Bounds on the pair-binding energy of an eight-site piece of the triangular lattice in the attractive Hubbard model

The sites, with one orbital each, lie on a triangular grid:

 1   2   3
   4       5   6
         7   8

The 10 nearest-neighbour bonds are 1–2–3, 5–6, 7–8, 1–4, 2–4, 3–5, 5–7, 5–8 and 6–8. The Hamiltonian is H = −t Σ hᵢⱼ + U Σ nᵢ↑nᵢ↓, where hᵢⱼ = Σσ (c†ᵢσ cⱼσ + h.c.) hops along a bond. Here t = 1 and U = −6, so energies are in units of t.

E(N) is the lowest energy of this finite lattice model with N electrons and any spin. We bound Δ = E(8) + E(6) − 2E(7).

Bounds are rounded outwards (lower ones down, upper ones up). Differences and percentages come from the printed numbers.

The one-electron levels are −2.7245, −2.1364, −0.4982, 0, 1 (twice), 1.4310 and 1.9280, so seven free electrons leave an open shell, with one in the orbital at 0. Site by site, the frontier orbital is (0, 0, 0, 0, 0, 0.71, −0.71, 0) at 0.

energy | N = 6 | N = 7 | N = 8 | second difference
free electrons | −10.7182 | −10.7182 | −10.7182 | 0.0000
least interaction energy | −18 | −18 | −24 | −6
best determinant found (upper bounds) | −20.697 | −22.188 | −26.914 | −3.235
Lanczos vector (upper bounds) | −22.091 | −23.397 | −28.067 | −3.364

The Lanczos vectors have spins 0, 1/2 and 0. To prove Δ < 0, a lower bound on E(7) must exceed the mean of its neighbours' upper bounds, −25.079. For each N we minimize ⟨H⟩ over moments for which ⟨A†B⟩ is a positive semidefinite matrix and ⟨A†(Σnᵢ − N)⟩ = 0, averaging over the four permutations of the sites that preserve H, and verify the dual solution in interval arithmetic. For N = 7 every multiplet has a member with total Sᶻ = ½, so that is fixed too. At odd N, operators that lead to an impossible sector are set to annihilate the state. Rung 0 draws A and B from 1, cᵢσ, nᵢ, nᵢ↑nᵢ↓, cᵢ↑cᵢ↓ and the spins Sᵢ, and each later rung adds a family, all together with adjoints, spin-rotated images and i ↔ j.

rung | added | most moments | seconds | E(6) ≥ | E(7) ≥ | E(8) ≥ | Δ ≥ | Δ ≤
0 | – | 233 | 0.2 | −28.719 | −28.719 | −34.719 | −16.644 | 7.280
1 | nᵢ↓cᵢ↑ on the 8 sites | 331 | 0.2 | −22.757 | −24.713 | −28.903 | −4.866 | −0.732
2 | c†ⱼ↓cᵢ↑cᵢ↓ on the 10 bonds | 706 | 0.5 | −22.603 | −24.272 | −28.593 | −4.402 | −1.614
3 | nᵢcⱼ↑ on the 10 bonds | 1245 | 1.6 | −22.201 | −23.877 | −28.159 | −3.566 | −2.404
4 | c†ᵢσ cⱼσ′ and cᵢσ cⱼσ′ on the 10 bonds | 1700 | 3.0 | −22.199 | −23.844 | −28.157 | −3.562 | −2.470
5 | c†ₖ↓cᵢ↑cᵢ↓ on the 7 pairs i, k two bonds apart | 2140 | 5.9 | −22.169 | −23.781 | −28.134 | −3.509 | −2.596
6 | nᵢcₖ↑ on the 7 pairs i, k two bonds apart | 2529 | 11 | −22.149 | −23.728 | −28.121 | −3.476 | −2.702
7 | Sᶻᵢcⱼ↑ + S⁻ᵢcⱼ↓ on the 10 bonds | 3495 | 25 | −22.125 | −23.629 | −28.099 | −3.430 | −2.900

Rung 1 is the first to prove Δ < 0, so no chemical potential makes N = 7 the ground state. Moving one electron between two separate copies that hold 7 each lowers their total energy by 2.900 to 3.430. The last brackets on the three energies are 0.034, 0.232 and 0.032 wide, which makes that on Δ 0.530 wide, or 16% of the trial states' |Δ|.

Rung 6 gives these bounds when it is told less about the sector. With only the mean number fixed, it admits an equal mixture of 6 and 8 electrons, so no list of operators could prove Δ < 0.

rung 6 with | E(6) ≥ | E(7) ≥ | E(8) ≥ | Δ ≥ | Δ ≤
no condition on Sᶻ | −22.149 | −25.132 | −28.121 | −3.476 | 0.106
only ⟨Σnᵢ⟩ = N | −22.150 | −25.160 | −28.121 | −3.477 | 0.162

These are some of the last rung's uncertified moments, with the symmetry-averaged trial states' in brackets.

moment | N = 6 | N = 7 | N = 8
⟨n₁⟩ | 0.762 (0.772) | 0.751 (0.786) | 0.800 (0.786)
⟨n₂⟩ | 0.666 (0.635) | 0.844 (0.629) | 0.645 (0.616)
⟨n₃⟩ | 1.486 (1.583) | 1.211 (1.649) | 1.631 (1.688)
⟨n₅⟩ | 0.708 (0.684) | 0.776 (0.651) | 0.567 (0.528)
⟨n₆⟩ | 0.406 (0.372) | 1.032 (0.996) | 1.480 (1.511)
⟨n₈⟩ | 0.805 (0.810) | 0.603 (0.507) | 0.598 (0.575)
Σ⟨nᵢ↑nᵢ↓⟩ | 2.430 (2.425) | 2.643 (2.589) | 3.453 (3.450)

Around other electron numbers, rung 6 gives:

N | E(N) ≥ | E(N) ≤ | Δ ≥ | trial Δ | Δ ≤
3 | −10.494 | −10.473 | – | – | –
4 | −15.802 | −15.795 | 3.505 | 3.691 | 3.705
5 | −17.591 | −17.426 | −3.099 | −3.034 | −2.704
6 | −22.149 | −22.091 | 2.863 | 3.359 | 3.475
7 | −23.728 | −23.397 | −3.476 | −3.364 | −2.702
8 | −28.121 | −28.067 | 3.066 | 3.716 | 3.824
9 | −29.340 | −29.021 | −3.552 | −3.438 | −2.800
10 | −33.473 | −33.413 | 3.065 | 3.584 | 3.704
11 | −34.421 | −34.221 | – | – | –